He⁺ in a slit ball with a harmonic potential: hypervirial bounds

In atomic units, H = −½∇² − 2/r + ½r² acts in the 3D continuum region r < 2, 0 < φ < 2π, with ψ = 0 at r = 2 and ψ = 0 on the flat part of the boundary. The wave function is regular at r = 0. Use moments of the density to locate E, the second level with the angular factor (sin θ)^(1/2) sin(φ/2), and its force on the wall at r = R = 2, meaning −∂E/∂R at fixed potential. Levels are counted within that sector.

Bounds, including intermediate ones, are rounded outwards (lower ones down, upper ones up). Gaps come from the printed numbers.

With r = 2x and e = 8E, u = r × (radial function) obeys −u″ + Qu = eu, where Q = (3/4)/x² − 8/x + 16x². Let ∫u² dx = 1 and w = u′(1)². For g(0) = 0, the commutator with g∂ + ∂g gives ⟨Dg⟩ = g(1)w, where Dg = ½g‴ + 2(e − Q)g′ − Q′g. So
  g = x: w = 2e + 8⟨1/x⟩ − 64⟨x²⟩
  g = x²: w = 4e⟨x⟩ − (3/2)⟨1/x⟩ + 24 − 96⟨x³⟩
  g = x³: w = 6e⟨x²⟩ + 40⟨x⟩ − 128⟨x⁴⟩
  g = x⁴: w = 8e⟨x³⟩ + (15/2)⟨x⟩ + 56⟨x²⟩ − 160⟨x⁵⟩
  g = x⁵: w = 10e⟨x⁴⟩ + 24⟨x²⟩ + 72⟨x³⟩ − 192⟨x⁶⟩
  g = x⁶: w = 12e⟨x⁵⟩ + (105/2)⟨x³⟩ + 88⟨x⁴⟩ − 224⟨x⁷⟩
  g = x⁷: w = 14e⟨x⁶⟩ + 96⟨x⁴⟩ + 104⟨x⁵⟩ − 256⟨x⁸⟩
  g = x⁸: w = 16e⟨x⁷⟩ + (315/2)⟨x⁵⟩ + 120⟨x⁶⟩ − 288⟨x⁹⟩
If Dg > 0 inside and g(1) ≤ 0, the two sides have opposite signs, so no level has that e. Dg is linear in e, so checking two energies excludes all between. The windows below are placed knowing the levels, from local-energy bounds.

g = x − 28x² + 113x³ − 67x⁴ − 326x⁵ + 654x⁶ − 467x⁷ + 120x⁸ has g(1) = 0 and
  x·Dg = e(2x − 112x² + 678x³ − 536x⁴ − 3260x⁵ + 7848x⁶ − 6538x⁷ + 1920x⁸) + 50 − 672x + (8035/2)x² − 11640x³ + 13551x⁴ − 1744x⁵ − 18948x⁶ + 76992x⁷ − 146496x⁸ + 119552x⁹ − 34560x¹⁰.
At e = 8 that is 50 − 656x + (6243/2)x² − 6216x³ + 9263x⁴ − 27824x⁵ + 43836x⁶ + 24688x⁷ − 131136x⁸ + 119552x⁹ − 34560x¹⁰, which stays above 0.079 on 0 < x < 1, coming closest near x = 0.51.
At e = 15 that is 50 − 642x + (4675/2)x² − 1470x³ + 5511x⁴ − 50644x⁵ + 98772x⁶ − 21078x⁷ − 117696x⁸ + 119552x⁹ − 34560x¹⁰, which stays above 0.63 on 0 < x < 1, coming closest near x = 0.67.
This excludes 8 ≤ e ≤ 15.

g = x + 3x² − 195x³ + 1104x⁴ − 2573x⁵ + 2978x⁶ − 1705x⁷ + 387x⁸ has g(1) = 0 and
  x·Dg = e(2x + 12x² − 1170x³ + 8832x⁴ − 25730x⁵ + 35736x⁶ − 23870x⁷ + 6192x⁸) + 7/2 + 72x + 480x² + 8x³ − 29199x⁴ + 123344x⁵ − (586015/2)x⁶ + 540456x⁷ − 667072x⁸ + 436480x⁹ − 111456x¹⁰.
At e = 18 that is 7/2 + 108x + 696x² − 21052x³ + 129777x⁴ − 339796x⁵ + (700481/2)x⁶ + 110796x⁷ − 555616x⁸ + 436480x⁹ − 111456x¹⁰, which stays above 1.9 on 0 < x < 1, coming closest near x = 0.56.
At e = 23 that is 7/2 + 118x + 756x² − 26902x³ + 173937x⁴ − 468446x⁵ + (1057841/2)x⁶ − 8554x⁷ − 524656x⁸ + 436480x⁹ − 111456x¹⁰, which stays above 0.33 on 0 < x < 1, coming closest near x = 0.65.
This excludes 18 ≤ e ≤ 23.

Local-energy bounds show that the second level is the only one between e = 23 and 59, with the next Δ ≈ 51.6 higher. For each degree of g, linear programs extend chains of excluded windows inwards from those two values until the steps become small, each aimed part of the way to the known level and checked exactly. On what is left, any g with g(1) = 1 puts w between the extremes of Dg.
degree | new windows | e ≥ | e ≤ | gap/Δ | w ≥ | w ≤ | seconds
4 | 0 | 23 | 59 | 0.70 | – | – | 0.05
6 | 0 | 23 | 59 | 0.70 | – | – | 0.06
8 | 2 | 25 | 59 | 0.66 | – | – | 0.1
10 | 3 | 31 | 59 | 0.54 | – | – | 0.2
12 | 15 | 32.53 | 33.30 | 0.015 | 65.1 | 66.7 | 0.6
14 | 18 | 32.837 | 32.935 | 0.0019 | 65.77 | 65.97 | 0.9
16 | 14 | 32.862 | 32.921 | 0.0011 | 65.82 | 65.94 | 0.9
The best of these give 4.1077 ≤ E ≤ 4.1152, and the force w/(2R³) = w/16 lies between 4.1137 and 4.1213.

The eigenfunction has e ≈ 32.91, ⟨1/x⟩ ≈ 2.785, ⟨x⟩ ≈ 0.5312 and ⟨x²⟩ ≈ 0.3467 (uncertified), so the first relation reads w ≈ 65.82 + 22.28 − 22.19 ≈ 65.9.